Ground-state phase diagram of the Ising model on the garnet lattice

The infinite garnet lattice has sites (0,2,−3), (−1,0,−2), (3,0,−2), (0,−2,−1), (2,−3,0), (−2,−1,0), (2,1,0), (−2,3,0), (0,2,1), (−3,0,2), (1,0,2), (0,−2,3), repeated with periods (4,4,4), (4,−4,4) and (−4,4,4), with metric R² = x² + y² + z². Each site has a spin σ = ±1, and H = Σ J σᵢσⱼ, counting each pair once, with couplings labelled by symmetry class.

class | R² | example | pairs per site
1 | 6 | (2,1,0) to (0,2,1) | 2
2 | 14 | (−2,−1,0) to (0,2,1) | 4
3 | 16 | (2,−3,0) to (2,1,0) | 1

Bound the ground-state energy per site, E₀, for all real J₁, J₂ and J₃.

With spatial averages C = ⟨σᵢσⱼ⟩, the energy per site is E = 2J₁C₁ + 4J₂C₂ + J₃C₃. An inequality that holds in every state of a small cluster can be averaged over all the cluster's symmetry images. That makes it a linear constraint on these moments in any configuration, periodic or not. Below, a, b, c, … are the values on a cluster's sites, in order, and brackets give the classes of their pairs.

On the triangle a (2,−3,0), b (2,1,0), c (1,0,2) [bc in class 1; ac in 2; ab in 3], ⟨(a+b−c)²⟩ = 3 − 2C₁ − 2C₂ + 2C₃ ≥ 1, as the sum is odd, so L₁ = 1 − C₁ − C₂ + C₃ ≥ 0.
On the sites of L₁, (a−b+c)² ≥ 1 gives L₂ = 1 − C₁ + C₂ − C₃ ≥ 0.
On the triangle a (−2,−1,0), b (0,2,1), c (1,0,2) [bc in 1; ab, ac in 2], (b+c−a)² ≥ 1 gives L₃ = 1 + C₁ − 2C₂ ≥ 0.
On the sites of L₁, (b+c−a)² ≥ 1 gives L₄ = 1 + C₁ − C₂ − C₃ ≥ 0.
On the sites of L₁, (a+b+c)² ≥ 1 gives L₅ = 1 + C₁ + C₂ + C₃ ≥ 0.
On the sites of L₃, (a+b+c)² ≥ 1 gives L₆ = 1 + C₁ + 2C₂ ≥ 0.
On (2,1,0), (0,2,1), (1,0,2) [all pairs in class 1], (a+b+c)² ≥ 1 gives L₇ = 1 + 3C₁ ≥ 0.
On a (−1,0,−2), b (−2,−1,0), c (2,1,0), d (−2,3,0), e (0,2,1), f (−3,0,2), g (1,0,2), add these lines, whose means follow the arrows:
  2(bf + de) + ab + cg + eg → 7C₁
  −(ad + ae + bg) − 2(be + df + ef) → −9C₂
  −fg − 2bd → −3C₃
  af − cd → 0, in a further class 4′, with R² = 20
Over 2⁷ states the least sum is −5, so L₈ = 5 + 7C₁ − 9C₂ − 3C₃ ≥ 0.
On the sites of L₈, add:
  2(bf + de) + ab + cg + eg → 7C₁
  2(be + df + ef) + ad + ae + bg → 9C₂
  2bd + fg → 3C₃
  af − cd → 0, in class 4′
Over 2⁷ states the least sum is −5, so L₉ = 5 + 7C₁ + 9C₂ + 3C₃ ≥ 0.

These enclose a polytope with 8 vertices. As E is linear, its least value at a vertex bounds E₀ from below.

vertex | k with Lₖ = 0 | C₁ | C₂ | C₃ | E
I | 1, 2, 3, 4, 8 | 1 | 1 | 1 | 2J₁ + 4J₂ + J₃
II | 1, 2, 5, 6, 9 | 1 | −1 | −1 | 2J₁ − 4J₂ − J₃
III | 1, 3, 5, 7 | −1/3 | 1/3 | −1 | (4J₂ − 2J₁ − 3J₃)/3
IV | 2, 4, 6, 7 | −1/3 | −1/3 | 1 | (3J₃ − 2J₁ − 4J₂)/3
V | 3, 7, 8 | −1/3 | 1/3 | −1/9 | (12J₂ − 6J₁ − J₃)/9
VI | 4, 7, 8 | −1/3 | 1/9 | 5/9 | (4J₂ + 5J₃ − 6J₁)/9
VII | 5, 7, 9 | −1/3 | −1/9 | −5/9 | (−6J₁ − 4J₂ − 5J₃)/9
VIII | 6, 7, 9 | −1/3 | −1/3 | 1/9 | (J₃ − 6J₁ − 12J₂)/9

Periodic structures realize these:
I: σ = +1 everywhere.
II: σ = −1 only at (−1,0,−2), (0,−2,−1), (−2,−1,0), (2,5,0), (5,0,2), (0,2,5), with periods (4,4,4), (4,−4,4), (−4,4,4) (12-site cell).
III: σ = −1 only at (−1,0,−2), (−2,−1,0), (2,1,0), (0,2,1), (5,0,2), (0,−2,3), with periods (4,4,4), (4,−4,4), (−4,4,4) (12-site cell).
IV: σ = −1 only where z ≡ 1, 2 mod 4 (12-site cell).
V: σ = +1 only at (2,−1,−4), (−1,0,−2), (1,4,−2), (4,2,−1), (0,2,1), (5,0,2), (3,4,2), (2,−1,4), (−2,5,4), (0,2,5), (0,−2,7), (2,1,8), with periods (8,0,0), (0,8,0), (4,4,12) (36-site cell).
VI: σ = +1 only where z ≡ 0 mod 3 (36-site cell).
VII: σ = −1 only at (0,2,−7), (0,−2,−5), (2,−1,−4), (0,2,−3), (3,0,−2), (4,2,−1), (−2,−1,0), (2,5,0), (0,2,1), (1,0,2), (−1,4,2), (4,2,3), (2,−1,4), (−2,5,4), (−1,0,6), (1,4,6), (2,1,8), (1,0,10), with periods (8,0,0), (0,8,0), (4,4,12) (36-site cell).
VIII: σ = −1 only at (0,2,−7), (0,−2,−5), (2,−1,−4), (−2,1,−4), (2,3,−4), (3,0,−2), (−2,−1,0), (2,1,0), (−2,3,0), (2,5,0), (0,2,1), (0,−2,3), (4,2,3), (2,−1,4), (−2,5,4), (0,2,5), (2,1,8), (1,0,10), with periods (8,0,0), (0,8,0), (4,4,12) (36-site cell).

As all 8 are realized, the bound is always exact. A realized vertex is a ground state wherever no adjacent vertex (in brackets) is lower, for example:
II: 4J₂ + J₃ ≥ 0 (I), 2J₂ ≥ J₁ (III), 4J₂ + 3J₃ ≥ 4J₁ (IV), 8J₂ + J₃ ≥ 6J₁ (VII), 12J₂ + 5J₃ ≥ 12J₁ (VIII).
III: 4J₁ + 4J₂ + 3J₃ ≥ 0 (I), J₁ ≥ 2J₂ (II), J₃ ≥ 0 (V), J₃ ≥ 4J₂ (VII).
IV: J₁ + 2J₂ ≥ 0 (I), 4J₁ ≥ 4J₂ + 3J₃ (II), 4J₂ ≥ J₃ (VI), J₃ ≤ 0 (VIII).
V: 12J₁ + 12J₂ + 5J₃ ≥ 0 (I), J₃ ≤ 0 (III), 3J₃ ≥ 4J₂ (VI).
VI: 6J₁ + 8J₂ + J₃ ≥ 0 (I), J₃ ≥ 4J₂ (IV), 4J₂ ≥ 3J₃ (V).
VII: 6J₁ ≥ 8J₂ + J₃ (II), 4J₂ ≥ J₃ (III), 3J₃ ≥ 4J₂ (VIII).
VIII: 12J₁ ≥ 12J₂ + 5J₃ (II), J₃ ≥ 0 (IV), 4J₂ ≥ 3J₃ (VII).

The last table starts from the box in which each moment has its own range, and admits the Lₖ by cluster size. It counts the region's vertices and those that a structure realizes. The searches whose results were kept took 0.7 s.

inequalities | vertices | realized | relative volume
none | 8 | 2 | 5.21
up to 3 sites | 6 | 4 | 1.03
up to 7 sites | 8 | 8 | 1.00